Cutting benzo[b]chrysene into fragments: lower bounds in the extended Hubbard model

The molecule is C₂₂H₁₄, with the SMILES c1ccc2cc3c(ccc4c5ccccc5ccc34)cc2c1. Its 22 carbons, numbered in that order, have one π orbital each, and the 26 bonds are 1–2–…–19, 20–21–22, 1–22, 4–21, 6–19, 7–20, 10–19 and 11–16. The Hamiltonian is H = −t Σ hᵢⱼ + U Σ nᵢ↑nᵢ↓ + V Σ (nᵢ − 1)(nⱼ − 1), where hᵢⱼ = Σσ (c†ᵢσ cⱼσ + h.c.) hops along a bond. Here t = 1, U = 12 and V = 1.5 on the bonds, so energies are in units of t.

We bound E₀, the lowest energy of this finite lattice model with 22 π electrons, using interacting pieces of at most six atoms.

Bounds are rounded outwards (lower ones down, upper ones up). Gaps and percentages come from the printed numbers.

From above, the best determinant found, which breaks spin symmetry with |n↑ − n↓| up to 0.96, gives −4.879 and a matrix-product state of bond dimension 300 gives E₀ ≤ −6.322, with a hopping energy of −12.2. For a lower bound, put xᵢ = nᵢ − 1 and qᵢ = xᵢ²/2. Since Σxᵢ = 0, the on-site terms equal 12Σqᵢ. If H is cut into pieces, E₀ is at least the sum of their lowest eigenvalues, each taken over all electron numbers N and spins S (Anderson's bound).

Start with the stars (an atom and its neighbours). Each term is shared equally among those of the 22 pieces that contain it. Like pieces share a row.

piece | how many | N, S | energy ≥
−(1/2)(h₁₂ + h₂₃) + 4(q₁ + q₂ + q₃) + (3/4)(x₁x₂ + x₂x₃) | 4 | 3, 1/2 | −0.4216
−(1/2)(h₁,₂₂ + h₂₁,₂₂) + 4(q₁ + q₂₂) + 3q₂₁ + (3/4)(x₁x₂₂ + x₂₁x₂₂) | 8 | 3, 1/2 | −0.4544
−(1/2)(h₃₄ + h₄₅ + h₄,₂₁) + 4(q₃ + q₅) + 3(q₄ + q₂₁) + (3/4)(x₃x₄ + x₄x₅ + x₄x₂₁) | 4 | 4, 1 | −0.6680
−(1/2)(h₄₅ + h₅₆) + 3(q₄ + q₆) + 4q₅ + (3/4)(x₄x₅ + x₅x₆) | 2 | 3, 1/2 | −0.4852
−(1/2)(h₅₆ + h₆₇ + h₆,₁₉) + 4q₅ + 3(q₆ + q₇ + q₁₉) + (3/4)(x₅x₆ + x₆x₇ + x₆x₁₉) | 4 | 4, 1 | −0.7026

So E₀ ≥ −4×0.4216 − 8×0.4544 − 4×0.6680 − 2×0.4852 − 4×0.7026 = −11.7744. The pieces' ground states disagree: ⟨h₉,₁₀⟩ is 0.68 in {9, 10, 11, 19} but 0.93 in {8, 9, 10} (the trial state has 0.42), and ⟨q₆⟩ is 0.036 in {4, 5, 6} but 0.098 in {5, 6, 7, 19} (the trial state has 0.030). Moving a little of a term to the piece where it contributes the higher energy raises the sum.

The next table tunes the shares, then adds a free-electron piece that spans the whole graph (its minimum is −Σ|one-electron levels|), and then lets overlapping pieces trade terms Sᵢ·Sⱼ, xᵢxⱼ and longer hops that cancel in the sum.

pieces | how many | atoms in each | equal | tuned | free piece | trades | gap/hopping energy | seconds
bonds | 26 | 2 | −23.63 | −23.26 | −21.02 | −21.02 | 120% | 3.6
stars | 22 | 3–4 | −11.78 | −8.08 | −8.08 | −8.04 | 14% | 7.1
connected triples | 38 | 3 | −13.37 | −10.05 | −10.05 | −10.03 | 30% | 13
hexagons | 5 | 6 | −9.12 | −8.94 | −8.94 | −8.93 | 21% | 7.1
connected sets of four | 64 | 4 | −12.55 | −7.73 | −7.73 | −7.45 | 9.2% | 140
bonds with all their neighbours | 26 | 4–6 | −10.83 | −7.28 | −7.28 | −7.06 | 6.0% | 69

For the bonds with all their neighbours, the three steps remove 79%, 0% and 5% of the equal shares' gap. The stars end above the hexagons, although the latter have up to six atoms.

Here is a whole certificate on the hexagons, with the shares from the column “tuned” rounded. A piece's slack is its mean in the trial state less its bound.

piece | copies | N, S | energy ≥ | slack
−(h₁₂ + h₁,₂₂ + h₂₃ + h₃₄ + h₂₁,₂₂) − 0.8h₄,₂₁ + 12(q₁ + q₂ + q₃ + q₂₂) + 6.6(q₄ + q₂₁) + 1.5(x₁x₂ + x₁x₂₂ + x₂x₃ + x₃x₄ + x₂₁x₂₂) − 1.5x₄x₂₁ | 1 | 6, 0 | −1.730 | 0.319
−(h₄₅ + h₅₆ + h₇,₂₀ + h₂₀,₂₁) − 0.2(h₄,₂₁ + h₆₇) + 5.4(q₄ + q₂₁) + 12(q₅ + q₂₀) + 3.4q₆ + 5.1q₇ + 1.5(x₄x₅ + x₅x₆ + x₇x₂₀ + x₂₀x₂₁) + 3x₄x₂₁ + 2.2x₆x₇ | 1 | 6, 0 | −1.720 | 0.520
−0.8h₆₇ − (h₆,₁₉ + h₇₈ + h₈₉ + h₉,₁₀) − 0.5h₁₀,₁₉ + 8.6q₆ + 6.9q₇ + 12(q₈ + q₉) + 4.1q₁₀ + 7.6q₁₉ − 0.7x₆x₇ + 1.5(x₆x₁₉ + x₇x₈ + x₈x₉ + x₉x₁₀) + 0.9x₁₀x₁₉ | 1 | 6, 0 | −1.882 | 0.737
−(h₁₀,₁₁ + h₁₆,₁₇ + h₁₇,₁₈ + h₁₈,₁₉) − 0.5h₁₀,₁₉ − 0.6h₁₁,₁₆ + 7.9q₁₀ + 8.1q₁₁ + 6.2q₁₆ + 12(q₁₇ + q₁₈) + 4.4q₁₉ + 1.5(x₁₀x₁₁ + x₁₆x₁₇ + x₁₇x₁₈ + x₁₈x₁₉) + 0.6x₁₀x₁₉ + 0.8x₁₁x₁₆ | 1 | 6, 0 | −1.858 | 0.718
−(h₁₁,₁₂ + h₁₂,₁₃ + h₁₃,₁₄ + h₁₄,₁₅ + h₁₅,₁₆) − 0.4h₁₁,₁₆ + 3.9q₁₁ + 12(q₁₂ + q₁₃ + q₁₄ + q₁₅) + 5.8q₁₆ + 1.5(x₁₁x₁₂ + x₁₂x₁₃ + x₁₃x₁₄ + x₁₄x₁₅ + x₁₅x₁₆) + 0.7x₁₁x₁₆ | 1 | 6, 0 | −1.754 | 0.329

So E₀ ≥ −1.730 − 1.720 − 1.882 − 1.858 − 1.754 = −8.944. The slacks add up to 2.623, which is this certificate's gap up to rounding, and 28% of that lies in the piece on {6, 7, 8, 9, 10, 19}. The best entry in the table of all the cuts gives −7.06 ≤ E₀ ≤ −6.322.